# Finding the square that refutes an approximate density matrix: one N–N π bond and two lone pairs of triazene with its N1–N2–N3–H6 dihedral at 20°

Triazene (H₃N₃, SMILES NN=N, with its heavy atoms numbered from the left), turned about its N2–N3 bond so that the dihedral N1–N2–N3–H6 is 20° (from 0°). Bond lengths in Å: N2–N3 1.22. We keep 6 electrons in 4 delocalized RHF/def2-SVP orbitals, named by their main parts, and freeze the other 18. Filled in the mean field: 1 = π(N2–N3) + p(N1), 2 = sp(N3), 3 = π(N2–N3) − p(N1). Empty: 4 = π*(N2–N3).

H = Σ h_pq E_pq + ½ Σ (pq|rs) (E_pq E_rs − δ_qr E_ps), where E_pq = a†_p↑ a_q↑ + a†_p↓ a_q↓. It is defined by these rounded integrals, in millihartree, with h_pq = h_qp and (pq|rs) = (qp|rs) = (rs|pq). Any others are zero.
h11 = −2442, h22 = −2685, h33 = −2256, h44 = −2192, h12 = −70, h13 = −218, h14 = 38, h23 = 54, h24 = 2, h34 = 197
(11|11) = 451, (11|22) = 360, (11|33) = 418, (11|44) = 466, (22|22) = 728, (22|33) = 378, (22|44) = 458, (33|33) = 442, (33|44) = 415, (44|44) = 559
(12|12) = 33, (13|13) = 135, (14|14) = 109, (23|23) = 36, (24|24) = 39, (34|34) = 103
(11|12) = −12, (11|13) = 2, (11|14) = 38, (11|23) = 10, (11|24) = −14, (11|34) = 27, (22|12) = 76, (22|13) = 125, (22|14) = −59, (22|23) = −46, (22|24) = 11, (22|34) = −136, (33|12) = −11, (33|13) = −27, (33|14) = −31, (33|23) = 7, (33|24) = 8, (33|34) = 8, (44|12) = 3, (44|13) = 82, (44|14) = 62, (44|23) = −17, (44|24) = −14, (44|34) = −22
(12|13) = 35, (12|14) = −24, (12|23) = 7, (12|24) = −17, (12|34) = −37, (13|14) = 16, (13|23) = −28, (13|24) = −12, (13|34) = −87, (14|23) = −9, (14|24) = −9, (14|34) = 52, (23|24) = −28, (23|34) = 24, (24|34) = −5

Proved bounds are rounded outwards. Means, estimates and other approximate numbers below are rounded one at a time, so a list of them can miss its exact total in the last digit, and one that shows as zero may just be small.

Several common approximations to the lowest energy E of 6 electrons aren't the energy of any state, so they can fall below E. When one does, its one- and two-electron density matrices must give a negative mean to some operator that is really nonnegative. The aim is to find a simple one, a square |A|² = A†A, since the same squares are what a rigorous lower bound would need.

## A trial state

H is small enough to diagonalize numerically, so we use the ground state and its energy to choose a short trial state, allowing up to six configurations and 20 determinants in all. For an upper bound, mix these configurations, where |↑2↓2⟩ means a†_1↑ a†_2↑ a†_2↓ a†_3↓ a†_4↑ a†_4↓ acting on the vacuum, and so on:
φ1 = |2220⟩
φ2 = |2202⟩
φ3 = |↑2↓2⟩ − |↓2↑2⟩
φ4 = |0222⟩
φ5 = |2022⟩
φ6 = |22↑↓⟩ − |22↓↑⟩
The determinant |2220⟩ has the energy −2·2442 − 2·2685 − 2·2256 + 451 + 728 + 442 + 4·360 + 4·418 + 4·378 − 2·33 − 2·135 − 2·36 = −8929. By the Slater–Condon rules, the lower triangle of ⟨φi|H + 8929|φj⟩ is
φ1: 0
φ2: 103, 803
φ3: −104, 278, 2056
φ4: 109, 135, 220, 1040
φ5: 39, 36, −14, 33, 1103
φ6: −2, −62, −360, −32, 56, 838
Take ψ = 100 φ1 − 13 φ2 + 8 φ3 − 10 φ4 − 3 φ5 + 2 φ6. Then ⟨ψ|H + 8929|ψ⟩ = −351982 and ⟨ψ|ψ⟩ = 10414, so E ≤ −8929 − 351982/10414 ≤ −8962.7.

## Three approximations

For each excited configuration φk, let v be its matrix element with φ1, d its diagonal element in the matrix above, and s = ⟨φk|φk⟩. Second-order (Epstein–Nesbet) perturbation theory gives it the amplitude −v/d and lowers the energy by v²/d. Treating the excitations as independent solves each 2 × 2 problem with φ1 exactly, which lowers the energy by √((d/2s)² + v²/s) − d/2s. The coupled electron pair approximation CEPA(0) keeps the couplings between the excitations, and solves Σ_l K_kl t_l = −v_k, with K the excited configurations' block of the matrix above. Each excitation then lowers the energy by −v t. We confine all three methods to these configurations, which we picked from the single and double excitations of φ1 in the ground state.

| configuration | v | d | s | second order | independent | CEPA(0) t | −v t |
| --- | --- | --- | --- | --- | --- | --- | --- |
| φ2 | 103 | 803 | 1 | 13.21 | 13.00 | −0.1369 | 14.10 |
| φ3 | −104 | 2056 | 2 | 5.26 | 5.23 | 0.0846 | 8.80 |
| φ4 | 109 | 1040 | 1 | 11.42 | 11.30 | −0.1032 | 11.25 |
| φ5 | 39 | 1103 | 1 | 1.38 | 1.38 | −0.028 | 1.09 |
| φ6 | −2 | 838 | 2 | 0.00 | 0.00 | 0.027 | 0.05 |

The energies are about −8960.3 from second-order perturbation theory, −8959.9 from independent excitations and −8964.3 from CEPA(0). Diagonalizing gives E ≈ −8963.4 (computed, not proved), so one of them is too low. Consider CEPA(0).

## Its density matrices

The linear equations make ⟨u|H − E₁|u⟩ stationary, for u = φ1 + Σ t φ and E₁ the energy of φ1, and its value is then Σ v t. So the method's energy is Σ w ⟨u|H|u⟩ for these unnormalized vectors u and weights w, with the amplitudes rounded:
u1 = φ1 − 0.137 φ2 + 0.085 φ3 − 0.103 φ4 − 0.028 φ5 + 0.027 φ6, with w = 1
u2 = φ1, with w = −0.04607
The last weight makes Σ w ⟨u|u⟩ = 1. With these rounded amplitudes, taking the means of all one- and two-electron operators by the same rule gives the energy −8964.3 and the occupations (1.964, 1.998, 1.947, 0.091), after rounding. Only φ1 has a negative weight. So a square can be negative only if it is smaller on u1 than on φ1, for their lengths.

## The search

Let P_pp = a_p↓ a_p↑ and P_pq = a_q↓ a_p↑ + a_p↓ a_q↑ remove singlet pairs, let R_pq = (√2 a_q↑ a_p↑, a_q↓ a_p↑ + a_q↑ a_p↓, √2 a_q↓ a_p↓) remove a triplet pair, and let S_pq = ½ a_p† σ a_q, with σ the Pauli matrices. Write P12 for P_pq with p = 1 and q = 2, and so on, and sum a vector's square over its components. Squares of the P and R make up the D condition, those of their adjoints the Q condition, and those of the E and S the G condition. In each of the six types P, R, P†, R†, E and S, start from an operator A that annihilates φ1, and an operator B that takes φ1, or another configuration, to the same place as A takes an excited configuration. The mean of |A + cB|² is least at c = −⟨A†B⟩/⟨B†B⟩, where it is ⟨A†A⟩ − ⟨A†B⟩²/⟨B†B⟩. To find such pairs, compute these means for every A that annihilates φ1 and every B of its type that doesn't, apart from the E_pp and S_pp.

Of the 28 pairs with |⟨A†B⟩| > 0.02 and ⟨B†B⟩ > 0.1, the table has the eight with the largest ⟨A†B⟩²/⟨B†B⟩, taking at most two of each type.

| A | B | ⟨A†A⟩ | ⟨A†B⟩ | ⟨B†B⟩ | least mean |
| --- | --- | --- | --- | --- | --- |
| P44 | P13 | 0.0446 | −0.1700 | 1.9398 | 0.0297 |
| P44 | P33 | 0.0446 | −0.1370 | 0.9653 | 0.0252 |
| P13† | P44† | 0.0289 | −0.1700 | 0.9539 | −0.0014 |
| P33† | P44† | 0.0188 | −0.1370 | 0.9539 | −0.0009 |
| E14 | E41 | 0.03567 | −0.20600 | 1.90932 | 0.0134 |
| E34 | E43 | 0.0549 | −0.2740 | 1.9108 | 0.0156 |
| S14 | S41 | 0.0268 | 0.1545 | 1.4320 | 0.0101 |
| S34 | S43 | 0.0390 | 0.2055 | 1.4309 | 0.0095 |

An operator can take part in several excitations, and then it needs a partner for each. So in each type, take up to ten operators from the leading pairs, and try every set of two to four of them that has an A and a B and is connected by means above 0.02 in size. The best set is the one whose matrix of means ⟨X†Y⟩ has the lowest eigenvalue, after a penalty for each extra operator. Of the 95 sets tried, here is the best in each type, unless it has only two operators, with the lower triangle of its matrix of means.

For removing a singlet pair:
P44: 0.0446
P11: −0.1030, 0.9749
P33: −0.1370, 0.0141, 0.9653
P13: −0.1700, −0.0233, −0.0175, 1.9398
Before rounding, its lowest eigenvalue is about −0.0010.

For adding a singlet pair:
P33†: 0.0188
P13†: 0.0233, 0.0289
P44†: −0.1370, −0.1700, 0.9539
Before rounding, its lowest eigenvalue is about −0.0022.

For moving an electron:
E14: 0.0357
E34: 0.0408, 0.0549
E41: −0.2060, −0.1700, 1.9093
E43: −0.1700, −0.2740, 0.0000, 1.9108
Before rounding, its lowest eigenvalue is about −0.0027.

For moving an electron with a spin matrix:
S14: 0.0268
S34: 0.0306, 0.0390
S41: 0.1545, 0.1275, 1.4320
S43: 0.1275, 0.2055, 0.0000, 1.4309
Before rounding, its lowest eigenvalue is about −0.0029.

## A negative square

Among the best sets of each type, the most negative eigenvalue is about −0.0029, and comes from moving an electron with a spin matrix. Rounding its eigenvector gives the square
|0.82 S14 + S34 − 0.18 S41 − 0.22 S43|²
Its matrix elements ⟨u|·|u⟩ in u1 and u2 are about 0.000467 and 0.121200. With their weights these add up to about −0.00512, and exact arithmetic confirms that the sum is negative. In ψ, which is a real state, the same square has the mean 0.00134.

## Result

So it is proved that no state, pure or mixed, has these density matrices: they break the G condition. The lowest eigenvalues of the whole D, Q and G matrices, in these operators, are about −0.0018, −0.0028 and −0.0040. Imposing all three conditions and minimizing gives a lower bound of about −8963.4 (computed, not proved), which rules out the approximate energy too, by 0.9.

# The same method for one N–N π bond and two lone pairs of triazene with its N1–N2–N3–H6 dihedral at 45°

Triazene (H₃N₃, SMILES NN=N, with its heavy atoms numbered from the left), turned about its N2–N3 bond so that the dihedral N1–N2–N3–H6 is 45° (from 0°). Bond lengths in Å: N2–N3 1.22. We keep 6 electrons in 4 delocalized RHF/def2-SVP orbitals, named by their main parts, and freeze the other 18. Filled in the mean field: 1 = π(N2–N3) + p(N1) + sp(N3), 2 = sp(N3), 3 = π(N2–N3) − p(N1). Empty: 4 = π*(N2–N3).

H = Σ h_pq E_pq + ½ Σ (pq|rs) (E_pq E_rs − δ_qr E_ps), where E_pq = a†_p↑ a_q↑ + a†_p↓ a_q↓. It is defined by these rounded integrals, in millihartree, with h_pq = h_qp and (pq|rs) = (qp|rs) = (rs|pq). Any others are zero.
h11 = −2467, h22 = −2637, h33 = −2277, h44 = −2188, h12 = −120, h13 = −204, h14 = 36, h23 = 97, h24 = 17, h34 = 200
(11|11) = 446, (11|22) = 386, (11|33) = 414, (11|44) = 468, (22|22) = 662, (22|33) = 396, (22|44) = 448, (33|33) = 438, (33|44) = 420, (44|44) = 558
(12|12) = 63, (13|13) = 119, (14|14) = 108, (23|23) = 54, (24|24) = 37, (34|34) = 103
(11|12) = −10, (11|13) = 12, (11|14) = 28, (11|23) = 12, (11|24) = −19, (11|34) = 17, (22|12) = 109, (22|13) = 94, (22|14) = −49, (22|23) = −74, (22|24) = 4, (22|34) = −118, (33|12) = −12, (33|13) = −15, (33|14) = −31, (33|23) = 6, (33|24) = 14, (33|34) = −2, (44|12) = 6, (44|13) = 74, (44|14) = 64, (44|23) = −26, (44|24) = −23, (44|34) = −17
(12|13) = 54, (12|14) = −33, (12|23) = −18, (12|24) = −15, (12|34) = −60, (13|14) = 15, (13|23) = −46, (13|24) = −23, (13|34) = −81, (14|23) = −14, (14|24) = −12, (14|34) = 50, (23|24) = −20, (23|34) = 43, (24|34) = −1

Several common approximations to the lowest energy E of 6 electrons aren't the energy of any state, so they can fall below E.

## A trial state

H is small enough to diagonalize numerically, so we use the ground state and its energy to choose a short trial state, allowing up to six configurations and 20 determinants in all. For an upper bound, mix these configurations, where |↑2↓2⟩ means a†_1↑ a†_2↑ a†_2↓ a†_3↓ a†_4↑ a†_4↓ acting on the vacuum, and so on:
φ1 = |2220⟩
φ2 = |2202⟩
φ3 = |↑2↓2⟩ − |↓2↑2⟩
φ4 = |0222⟩
φ5 = |2022⟩
φ6 = |↑22↓⟩ − |↓22↑⟩
The determinant |2220⟩ has the energy −2·2467 − 2·2637 − 2·2277 + 446 + 662 + 438 + 4·386 + 4·414 + 4·396 − 2·63 − 2·119 − 2·54 = −8904. By the Slater–Condon rules, the lower triangle of ⟨φi|H + 8904|φj⟩ is
φ1: 0
φ2: 103, 778
φ3: −100, 224, 1986
φ4: 108, 119, 170, 1026
φ5: 37, 54, 36, 63, 1030
φ6: 0, 162, 96, 72, 30, 1174
Take ψ = 100 φ1 − 13 φ2 + 7 φ3 − 10 φ4 − 3 φ5 + 2 φ6. Then ⟨ψ|H + 8904|ψ⟩ = −336762 and ⟨ψ|ψ⟩ = 10384, so E ≤ −8904 − 336762/10384 ≤ −8936.4.

## Three approximations

| configuration | v | d | s | second order | independent | CEPA(0) t | −v t |
| --- | --- | --- | --- | --- | --- | --- | --- |
| φ2 | 103 | 778 | 1 | 13.64 | 13.41 | −0.1408 | 14.50 |
| φ3 | −100 | 1986 | 2 | 5.04 | 5.01 | 0.0744 | 7.44 |
| φ4 | 108 | 1026 | 1 | 11.37 | 11.25 | −0.1011 | 10.92 |
| φ5 | 37 | 1030 | 1 | 1.33 | 1.33 | −0.02555 | 0.95 |
| φ6 | 0 | 1174 | 2 | 0.00 | 0.00 | 0.020 | 0.00 |

The energies are about −8935.4 from second-order perturbation theory, −8935.0 from independent excitations and −8937.8 from CEPA(0). Diagonalizing gives E ≈ −8937.2 (computed, not proved), so one of them is too low. Consider CEPA(0).

## Its density matrices

The linear equations make ⟨u|H − E₁|u⟩ stationary, for u = φ1 + Σ t φ and E₁ the energy of φ1, and its value is then Σ v t. So the method's energy is Σ w ⟨u|H|u⟩ for these unnormalized vectors u and weights w, with the amplitudes rounded:
u1 = φ1 − 0.141 φ2 + 0.074 φ3 − 0.101 φ4 − 0.026 φ5 + 0.02 φ6, with w = 1
u2 = φ1, with w = −0.04251
With these rounded amplitudes, taking the means of all one- and two-electron operators by the same rule gives the energy −8937.8 and the occupations (1.968, 1.999, 1.949, 0.084), after rounding. Only φ1 has a negative weight. So a square can be negative only if it is smaller on u1 than on φ1, for their lengths.

## The search

Of the 28 pairs with |⟨A†B⟩| > 0.02 and ⟨B†B⟩ > 0.1, the table has the eight with the largest ⟨A†B⟩²/⟨B†B⟩, taking at most two of each type.

| A | B | ⟨A†A⟩ | ⟨A†B⟩ | ⟨B†B⟩ | least mean |
| --- | --- | --- | --- | --- | --- |
| P44 | P13 | 0.0417 | −0.1480 | 1.9390 | 0.0304 |
| P44 | P33 | 0.0417 | −0.1410 | 0.9692 | 0.0212 |
| P13† | P44† | 0.0219 | −0.1480 | 0.9575 | −0.0010 |
| P33† | P44† | 0.0199 | −0.1410 | 0.9575 | −0.0009 |
| E14 | E41 | 0.0330 | −0.2020 | 1.9166 | 0.0117 |
| E34 | E43 | 0.0507 | −0.2820 | 1.9158 | 0.0092 |
| S14 | S41 | 0.0235 | 0.1515 | 1.4362 | 0.0075 |
| S34 | S43 | 0.0380 | 0.2115 | 1.4368 | 0.0069 |

Of the 95 sets tried, here is the best in each type, unless it has only two operators, with the lower triangle of its matrix of means.

For removing a singlet pair:
P44: 0.0417
P11: −0.1010, 0.9780
P33: −0.1410, 0.0142, 0.9692
P13: −0.1480, −0.0209, −0.0149, 1.9390
Before rounding, its lowest eigenvalue is about −0.0007.

For adding a singlet pair:
P11†: 0.0102
P33†: 0.0142, 0.0199
P13†: 0.0149, 0.0209, 0.0219
P44†: −0.1010, −0.1410, −0.1480, 0.9575
Before rounding, its lowest eigenvalue is about −0.0022.

For moving an electron:
E14: 0.0330
E34: 0.0358, 0.0507
E41: −0.2020, −0.1480, 1.9166
E43: −0.1480, −0.2820, 0.0000, 1.9158
Before rounding, its lowest eigenvalue is about −0.0029.

For moving an electron with a spin matrix:
S14: 0.0235
S34: 0.0269, 0.0380
S41: 0.1515, 0.1110, 1.4362
S43: 0.1110, 0.2115, 0.0000, 1.4368
Before rounding, its lowest eigenvalue is about −0.0025.

## A negative square

Among the best sets of each type, the most negative eigenvalue is about −0.0029, and comes from moving an electron. Rounding its eigenvector gives the square
|0.48 E14 + E34 + 0.13 E41 + 0.18 E43|²
Its matrix elements ⟨u|·|u⟩ in u1 and u2 are about 0.00056 and 0.09860. With their weights these add up to about −0.00363, and exact arithmetic confirms that the sum is negative. In ψ, which is a real state, the same square has the mean 0.00120.

## Result

So it is proved that no state, pure or mixed, has these density matrices: they break the G condition. The lowest eigenvalues of the whole D, Q and G matrices, in these operators, are about −0.0014, −0.0023 and −0.0034. Imposing all three conditions and minimizing gives a lower bound of about −8937.2 (computed, not proved), which rules out the approximate energy too, by 0.6.

# The same method for 6 electrons in 4 orbitals of triazene with its N1–N2–N3–H6 dihedral at 80°

Triazene (H₃N₃, SMILES NN=N, with its heavy atoms numbered from the left), turned about its N2–N3 bond so that the dihedral N1–N2–N3–H6 is 80° (from 0°). Bond lengths in Å: N1–N2 1.32; N2–N3 1.22. We keep 6 electrons in 4 delocalized RHF/def2-SVP orbitals, named by their main parts, and freeze the other 18. Filled in the mean field: 1 = [p(N2) + sp(N3)] + p(N1) + sp(N3), 2 = [p(N2) + sp(N3)] − p(N1) + sp(N3), 3 = [p(N2) + sp(N3)] − p(N1) − sp(N3). Empty: 4 = π*(N1–N2–N3).

H = Σ h_pq E_pq + ½ Σ (pq|rs) (E_pq E_rs − δ_qr E_ps), where E_pq = a†_p↑ a_q↑ + a†_p↓ a_q↓. It is defined by these rounded integrals, in millihartree, with h_pq = h_qp and (pq|rs) = (qp|rs) = (rs|pq). Any others are zero.
h11 = −2574, h22 = −2311, h33 = −2515, h44 = −2154, h12 = −256, h13 = −68, h14 = −47, h23 = 133, h24 = −160, h34 = −110
(11|11) = 451, (11|22) = 407, (11|33) = 440, (11|44) = 461, (22|22) = 453, (22|33) = 396, (22|44) = 400, (33|33) = 564, (33|44) = 427, (44|44) = 573
(12|12) = 143, (13|13) = 43, (14|14) = 88, (23|23) = 69, (24|24) = 64, (34|34) = 32
(11|12) = 55, (11|13) = 19, (11|14) = 1, (11|23) = −20, (11|24) = 37, (11|34) = 15, (22|12) = −9, (22|13) = −27, (22|14) = 44, (22|23) = 8, (22|24) = −16, (22|34) = −10, (33|12) = 107, (33|13) = 24, (33|14) = 29, (33|23) = −78, (33|24) = 52, (33|34) = 54, (44|12) = 17, (44|13) = 26, (44|14) = −59, (44|23) = −10, (44|24) = 44, (44|34) = −1
(12|13) = 23, (12|14) = 24, (12|23) = −78, (12|24) = 80, (12|34) = 45, (13|14) = −6, (13|23) = 4, (13|24) = 24, (13|34) = 20, (14|23) = 5, (14|34) = 17, (23|24) = −42, (23|34) = −21, (24|34) = 24

Several common approximations to the lowest energy E of 6 electrons aren't the energy of any state, so they can fall below E.

## A trial state

H is small enough to diagonalize numerically, so we use the ground state and its energy to choose a short trial state, allowing up to six configurations and 20 determinants in all. For an upper bound, mix these configurations, where |↑2↓2⟩ means a†_1↑ a†_2↑ a†_2↓ a†_3↓ a†_4↑ a†_4↓ acting on the vacuum, and so on:
φ1 = |2220⟩
φ2 = |0222⟩
φ3 = |2022⟩
φ4 = |↑2↓2⟩ − |↓2↑2⟩
φ5 = |2202⟩
φ6 = |2↑↓2⟩ − |2↓↑2⟩
The determinant |2220⟩ has the energy −2·2574 − 2·2311 − 2·2515 + 451 + 453 + 564 + 4·407 + 4·440 + 4·396 − 2·143 − 2·43 − 2·69 = −8870. By the Slater–Condon rules, the lower triangle of ⟨φi|H + 8870|φj⟩ is
φ1: 0
φ2: 88, 1062
φ3: 64, 143, 958
φ4: −34, 30, 156, 1764
φ5: 32, 43, 69, 20, 751
φ6: −48, −46, −104, 154, 68, 1622
Take ψ = 100 φ1 − 7 φ2 − 5 φ3 + 2 φ4 − 4 φ5 + 2 φ6. Then ⟨ψ|H + 8870|ψ⟩ = −129642 and ⟨ψ|ψ⟩ = 10106, so E ≤ −8870 − 129642/10106 ≤ −8882.8.

## Three approximations

| configuration | v | d | s | second order | independent | CEPA(0) t | −v t |
| --- | --- | --- | --- | --- | --- | --- | --- |
| φ2 | 88 | 1062 | 1 | 7.29 | 7.24 | −0.0737 | 6.49 |
| φ3 | 64 | 958 | 1 | 4.28 | 4.26 | −0.0545 | 3.49 |
| φ4 | −34 | 1764 | 2 | 0.66 | 0.65 | 0.0237 | 0.81 |
| φ5 | 32 | 751 | 1 | 1.36 | 1.36 | −0.0361 | 1.16 |
| φ6 | −48 | 1622 | 2 | 1.42 | 1.42 | 0.0233 | 1.12 |

The energies are about −8885.0 from second-order perturbation theory, −8884.9 from independent excitations and −8883.1 from CEPA(0). Diagonalizing gives E ≈ −8883.5 (computed, not proved), so two of them are too low. Consider independent excitations.

## Its density matrices

For u = φ1 + t φk, and E₁ the energy of φ1, ⟨u|H − E₁|u⟩ is 2tv + t²d. Dividing by ⟨u|u⟩ and minimizing solves the 2 × 2 problem. So the method's energy is Σ w ⟨u|H|u⟩ for these unnormalized vectors u and weights w, with the amplitudes rounded:
u1 = φ1 − 0.082 φ2, with w = 1/1.006724
u2 = φ1 − 0.067 φ3, with w = 1/1.004489
u3 = φ1 + 0.019 φ4, with w = 1/1.000722
u4 = φ1 − 0.043 φ5, with w = 1/1.001849
u5 = φ1 + 0.03 φ6, with w = 1/1.0018
u6 = φ1, with w = −4
With these rounded amplitudes, taking the means of all one- and two-electron operators by the same rule gives the energy −8884.9 and the occupations (1.986, 1.989, 1.994, 0.031), after rounding. Only φ1 has a negative weight. So a square can be negative only if it is smaller on the other vectors, taken together, than on φ1, for their lengths.

## The search

Of the 24 pairs with |⟨A†B⟩| > 0.02 and ⟨B†B⟩ > 0.1, the table has the eight with the largest ⟨A†B⟩²/⟨B†B⟩, taking at most two of each type.

| A | B | ⟨A†A⟩ | ⟨A†B⟩ | ⟨B†B⟩ | least mean |
| --- | --- | --- | --- | --- | --- |
| P44 | P11 | 0.0155 | −0.0815 | 0.9926 | 0.0088 |
| P44 | P22 | 0.0155 | −0.0667 | 0.9937 | 0.0110 |
| P11† | P44† | 0.00668 | −0.08145 | 0.98449 | −0.0001 |
| P22† | P44† | 0.004469 | −0.066701 | 0.984488 | −0.0001 |
| E14 | E41 | 0.0141 | −0.1629 | 1.9690 | 0.0006 |
| E24 | E42 | 0.0107 | −0.1334 | 1.9690 | 0.0017 |
| S14 | S41 | 0.0106 | 0.1222 | 1.4767 | 0.0005 |
| S24 | S42 | 0.0081 | 0.1001 | 1.4767 | 0.0013 |

Of the 104 sets tried, here is the best in each type, unless it has only two operators, with the lower triangle of its matrix of means.

For removing a singlet pair:
P44: 0.0155
P11: −0.0815, 0.9926
P22: −0.0667, 0.0000, 0.9937
P33: −0.0429, 0.0000, 0.0000, 0.9956
Before rounding, its lowest eigenvalue is about 0.0025.

For adding a singlet pair:
P11†: 0.0067
P22†: 0.0000, 0.0045
P23†: 0.0000, 0.0000, 0.0036
P44†: −0.0815, −0.0667, −0.0599, 0.9845
Before rounding, its lowest eigenvalue is about −0.0096.

For moving an electron:
E24: 0.0107
E34: 0.0000, 0.0062
E42: −0.1334, −0.0599, 1.9690
E43: −0.0599, −0.0858, 0.0000, 1.9690
Before rounding, its lowest eigenvalue is about −0.0064.

For moving an electron with a spin matrix:
S24: 0.0081
S34: 0.0000, 0.0047
S42: 0.1001, 0.0449, 1.4767
S43: 0.0449, 0.0644, 0.0000, 1.4767
Before rounding, its lowest eigenvalue is about −0.0048.

## A negative square

Among the best sets of each type, the most negative eigenvalue is about −0.0096, and comes from adding a singlet pair. Rounding its eigenvector gives the square
|P11† + 0.95 P22† + 0.91 P23† + 0.2 P44†|²
Its matrix elements ⟨u|·|u⟩ in u1, u2, u3, u4, u5 and u6 are about 0.013924, 0.018591, 0.040000, 0.040000, 0.021141 and 0.040000. With their weights these add up to about −0.02666, and exact arithmetic confirms that the sum is negative. In ψ, which is a real state, the same square has the mean 0.00210.

## Result

So it is proved that no state, pure or mixed, has these density matrices: they break the Q condition. The lowest eigenvalues of the whole D, Q and G matrices, in these operators, are about 0.0000, −0.0136 and −0.0088. Imposing all three conditions and minimizing gives a lower bound of about −8883.5 (computed, not proved), which rules out the approximate energy too, by 1.4.